Replacing the long-range repulsion in a 12-dot piece of the triangular lattice by a short-range lower bound

The dots, with one orbital each, lie on a triangular grid:

 1                   2
   3   4   5   6   7   8
     9  10  11  12

The 19 nearest-neighbour bonds are 3–4–5–6–7–8, 9–10–11–12, 1–3, 2–7, 2–8, 3–9, 4–9, 4–10, 5–10, 5–11, 6–11, 6–12 and 7–12. The Hamiltonian is H = −t Σ hᵢⱼ + U Σ nᵢ↑nᵢ↓ + Σ Vᵢⱼnᵢnⱼ, where hᵢⱼ = Σσ (c†ᵢσ cⱼσ + h.c.) hops along a bond. Here t = 1 and U = 6, so energies are in units of t. The last sum has each pair of dots once. At r spacings apart, Vᵢⱼ is 3/r rounded to 0.01.

E₀ is the lowest energy of this finite extended Hubbard model with four electrons. How much of the repulsion can a short-range model keep, while staying below it as an operator?

Bounds are rounded outwards (lower ones down, upper ones up), and the uniform repulsion W is rounded down. Errors come from the printed numbers.

Up to one-body terms the repulsion is ½Σᵢⱼ Vᵢⱼnᵢnⱼ, with Vᵢᵢ = U. Some of its rows are:
dot 1: 6.00, 0.60, 3.00, 1.73, 1.13, 0.83, 0.65, 0.54, 1.50, 1.13, 0.87, 0.69
dot 2: 0.60, 6.00, 0.65, 0.83, 1.13, 1.73, 3.00, 3.00, 0.69, 0.87, 1.13, 1.50
dot 3: 3.00, 0.65, 6.00, 3.00, 1.50, 1.00, 0.75, 0.60, 3.00, 1.73, 1.13, 0.83
dot 4: 1.73, 0.83, 3.00, 6.00, 3.00, 1.50, 1.00, 0.75, 3.00, 3.00, 1.73, 1.13
dot 5: 1.13, 1.13, 1.50, 3.00, 6.00, 3.00, 1.50, 1.00, 1.73, 3.00, 3.00, 1.73
dot 6: 0.83, 1.73, 1.00, 1.50, 3.00, 6.00, 3.00, 1.50, 1.13, 1.73, 3.00, 3.00

Put xᵢ = nᵢ − ρᵢ, with ρ = (0.37, 0.37, 0.43, 0.33, 0.24, 0.29, 0.36, 0.41, 0.33, 0.31, 0.27, 0.29) rounded from the density of H's numerical ground state and adjusted so that Σxᵢ = 0; all eigenvalues below are on such neutral vectors. If V − W is positive semidefinite on them, dropping ½x·(V − W)x can only lower the energy. This is Onsager's argument, and it leaves the repulsion W and a one-body potential. The simpler model's ground state, tried in the full H, also gives an upper bound. A uniform on-site W can be as large as V's least eigenvalue, 1.845, whose charge pattern is (0.11, −0.09, −0.29, 0.19, 0.06, −0.30, 0.38, −0.09, 0.28, −0.49, 0.48, −0.26). With W = 1.84, the dropped term's mean in H's numerical ground state is spread over V's eigenvectors as follows.

eigenvalue v | ⟨x²⟩ along it | ½(v − 1.84)⟨x²⟩
1.845 | 0.3207 | 0.001
1.966 | 0.2916 | 0.018
2.233 | 0.3341 | 0.066
2.693 | 0.3312 | 0.141
2.770 | 0.3265 | 0.152
3.073 | 0.3458 | 0.213
3.708 | 0.2908 | 0.272
4.197 | 0.2585 | 0.305
5.426 | 0.1908 | 0.342
8.002 | 0.1189 | 0.366
11.554 | 0.0545 | 0.265

A small semidefinite program then chooses, for each of three ranges, a W that is positive semidefinite on neutral vectors and makes that mean nearly least, and V − W ⪰ 0 is checked exactly after rounding. The longest-ranged W is not shown. The table has each entry where some W isn't 0.

dot or pair | V | W on-site | W up to one bond
1 | 6.00 | 3.93 | 4.83
2 | 6.00 | 2.81 | 4.73
3 | 6.00 | 1.02 | 4.05
4 | 6.00 | 2.36 | 3.09
5 | 6.00 | 1.51 | 4.03
6 | 6.00 | 1.90 | 3.06
7 | 6.00 | 1.68 | 4.10
8 | 6.00 | 2.91 | 4.80
9 | 6.00 | 2.46 | 3.72
10 | 6.00 | 1.54 | 3.84
11 | 6.00 | 1.58 | 3.75
12 | 6.00 | 2.17 | 3.27
1–3 | 3.00 | 0 | 1.60
2–7 | 3.00 | 0 | 1.63
2–8 | 3.00 | 0 | 1.97
3–4 | 3.00 | 0 | 0.72
3–9 | 3.00 | 0 | 1.01
4–5 | 3.00 | 0 | 0.95
4–9 | 3.00 | 0 | 0.53
4–10 | 3.00 | 0 | 0.73
5–6 | 3.00 | 0 | 0.94
5–10 | 3.00 | 0 | 1.12
5–11 | 3.00 | 0 | 1.04
6–7 | 3.00 | 0 | 0.83
6–11 | 3.00 | 0 | 0.75
6–12 | 3.00 | 0 | 0.54
7–8 | 3.00 | 0 | 1.64
7–12 | 3.00 | 0 | 0.85
9–10 | 3.00 | 0 | 1.06
10–11 | 3.00 | 0 | 1.26
11–12 | 3.00 | 0 | 0.88

Each interacting model's energy is certified by Cholesky factorization in every spin sector, in about 2.1 s. The best determinant found, which breaks spin symmetry with |n↑ − n↓| up to 0.46, gives −1.919, which is 0.370 above the last row's upper bound. Errors are measured from that bound, as shares of this correlation energy.

W | largest eigenvalue of V − W | dropped term's mean in H's state | Σ⟨nᵢ↑nᵢ↓⟩ in the simpler model | E₀ ≥ | E₀ ≤ | lower bound's error
none (Hartree) | 11.55 | 4.775 | 0.35 | −7.636 | −1.298 | 1445%
uniform on-site | 9.71 | 2.141 | 0.21 | −4.687 | −1.903 | 648%
on-site | 9.39 | 1.685 | 0.20 | −4.246 | −1.882 | 529%
up to one bond | 4.94 | 0.433 | 0.12 | −2.747 | −2.260 | 124%
up to two bonds | 1.23 | 0.131 | 0.12 | −2.424 | −2.286 | 36%
all of V | 0.00 | 0.000 | 0.12 | −2.290 | −2.289 | –

Cutting V off in the fluctuations x, while keeping the one-body potential, isn't safe. Taking U alone or U and the bonds' Vᵢⱼ as W leaves least eigenvalues of −4.16 and −4.57 in V − W, and gives energies of about 1.315 and −2.014, both above E₀.